A Landau-level droplet of nine bosons at L = 20 with contact repulsion: bounds from smaller clusters

Nine bosons in the plane are restricted to one Landau level, with orbitals of angular momentum 0, 1, 2, … and total angular momentum L = 20, which leaves 488 states. A pair of relative angular momentum m (even) has the energy V_m = 1 at m = 0 and 0 beyond. Bound the least interaction energy E.

Bounds are rounded outwards (lower ones down, upper ones up), the certificate's constant down, and the first term of each S(x) up. Gaps come from the printed numbers.

The energy is Σ V_m n_m, where n_m ≥ 0 is the mean number of pairs with that m, so conditions on the n_m bound it from below. The m of the 36 pairs sum to 9/2 times the part of L that isn't in the centre of mass, so Σ m n_m ≤ 9·20/2 = 90, a mean m ≤ 5/2. That allows n₂ = 36, so it gives only E ≥ 0.

The guiding-centre structure factor at wave number √x is a mean square. Averaged over directions, that says S(x) = 4.5 exp(x/2) + Σ n_m L_m(x) ≥ 0, with Laguerre's L_m. With the first term rounded up, that optimum has S(1.5) ≈ 9.53 + 36·(−0.875) ≈ −22.0. Imposing it at 19 points up to x = 5 gives 6.46, at n₀ ≈ 6.47, n₂ ≈ 22.04, n₆ ≈ 7.00 and n₈ ≈ 0.490 (rounded afterwards). The rounded certificate is V_m ≥ 0.5218 − 0.0925 m + 0.415 L_m(1.2) + 0.0625 L_m(1.5) for m = 0, 2, …, 20, so E ≥ 36·0.5218 − 0.0925·90 − 0.415·8.2 − 0.0625·9.53 ≥ 6.46.

Clusters give another bound. Let e_k(M) be the least energy of k particles with angular momentum M. Any k of the nine have the same energy per pair as the whole, and a mean internal M ≤ 20(k − 1)/8, so the lower convex hull of e_k over all M ≤ 20 bounds that energy. Only M near the mean are listed, but the hull also takes in the others, bounded by diagonalization or by the hull for k − 1.
k = 3, mean M ≤ 5: for M = 0 to 10, e₃ ≥ 3, 3, 1.5, 0.75, 0.75, 0.75, 0, 0, 0, 0, 0. The one internal state at M = 3 has (3 V₀ + 9 V₂)/4. The hull rests on M = 3 and 6, so E ≥ (36/3)·[(1/3)·0.75 + (2/3)·0] ≥ 3.00.
k = 4, mean M ≤ 15/2: for M = 3 to 12, e₄ ≥ 3, 2, 1.9999, 1.3818, 1.3749, 0.6635, 0.6635, 0.6635, 0.6635, 0. The hull rests on M = 4 and 8, so E ≥ (36/6)·[(1/8)·2 + (7/8)·0.6635] ≥ 4.98.
k = 5, mean M ≤ 10: for M = 5 to 15, e₅ ≥ 3.75, 3.7499, 3.547, 2.3764, 2.2579, 1.8005, 1.8005, 1.2296, 1.2296, 1.2296, 0.6294. The hull rests on M = 10, so E ≥ (36/10)·1.8005 ≥ 6.48.
k = 6, mean M ≤ 25/2: for M = 8 to 17, e₆ ≥ 5.2123, 4.5863, 3.87, 3.8344, 3.1281, 3.1281, 2.6938, 2.1429, 2.1429, 2.1429. The hull rests on M = 12 and 15, so E ≥ (36/15)·[(5/6)·3.1281 + (1/6)·2.1429] ≥ 7.11.
k = 7, mean M ≤ 15: for M = 10 to 20, e₇ ≥ 6.9697, 6.4215, 5.7553, 5.7553, 4.9103, 4.4471, 4.4471, 3.9812, 3.4194, 3.4194, 2.9656. The hull rests on M = 15, so E ≥ (36/21)·4.4471 ≥ 7.62.
k = 8, mean M ≤ 35/2: for M = 13 to 20, e₈ ≥ 8.8555, 7.9276, 7.673, 7.0568, 6.7422, 5.9678, 5.9678, 5.3712. The hull rests on M = 14 and 18, so E ≥ (36/28)·[(1/8)·7.9276 + (7/8)·5.9678] ≥ 7.98.

From above, the best single configuration, in the orbitals 0⁴ 4⁵ (exponents are occupations), has n₀, n₂, …, n₁₄ ≈ 11.23, 16.56, 3.91, 1.56, 2.73, 0, 0, 0 and, from all its unrounded n_m, E ≤ 11.24. Diagonalization gives 8.44, 18.00, 3.29, 4.79, 1.37, 0.10, 0.01, 8×10⁻⁶ and E ≤ 8.44.
bound | largest matrix | E ≥ | gap/8.44 | time
pairs | 1 | 0.00 | 100% | –
pairs and S(x) | 1 | 6.46 | 23% | 4 ms
k = 3 | 14 | 3.00 | 64% | 20 ms
k = 4 | 34 | 4.98 | 41% | 10 ms
k = 5 | 101 | 6.48 | 23% | 30 ms
k = 6 | 282 | 7.11 | 16% | 70 ms
k = 7 | 364 | 7.62 | 9.7% | 80 ms
k = 8 | 434 | 7.98 | 5.5% | 0.1 s

For L = 17 to 22, the best of these methods, rerun at each L, put E in [9.70, 10.22], [9.09, 9.45], [8.53, 9.31], [7.98, 8.44], [7.52, 7.85], [7.17, 7.85]. So it falls strictly on reaching L = 18, 20 and 21, where the lowest state can't be a centre-of-mass excitation.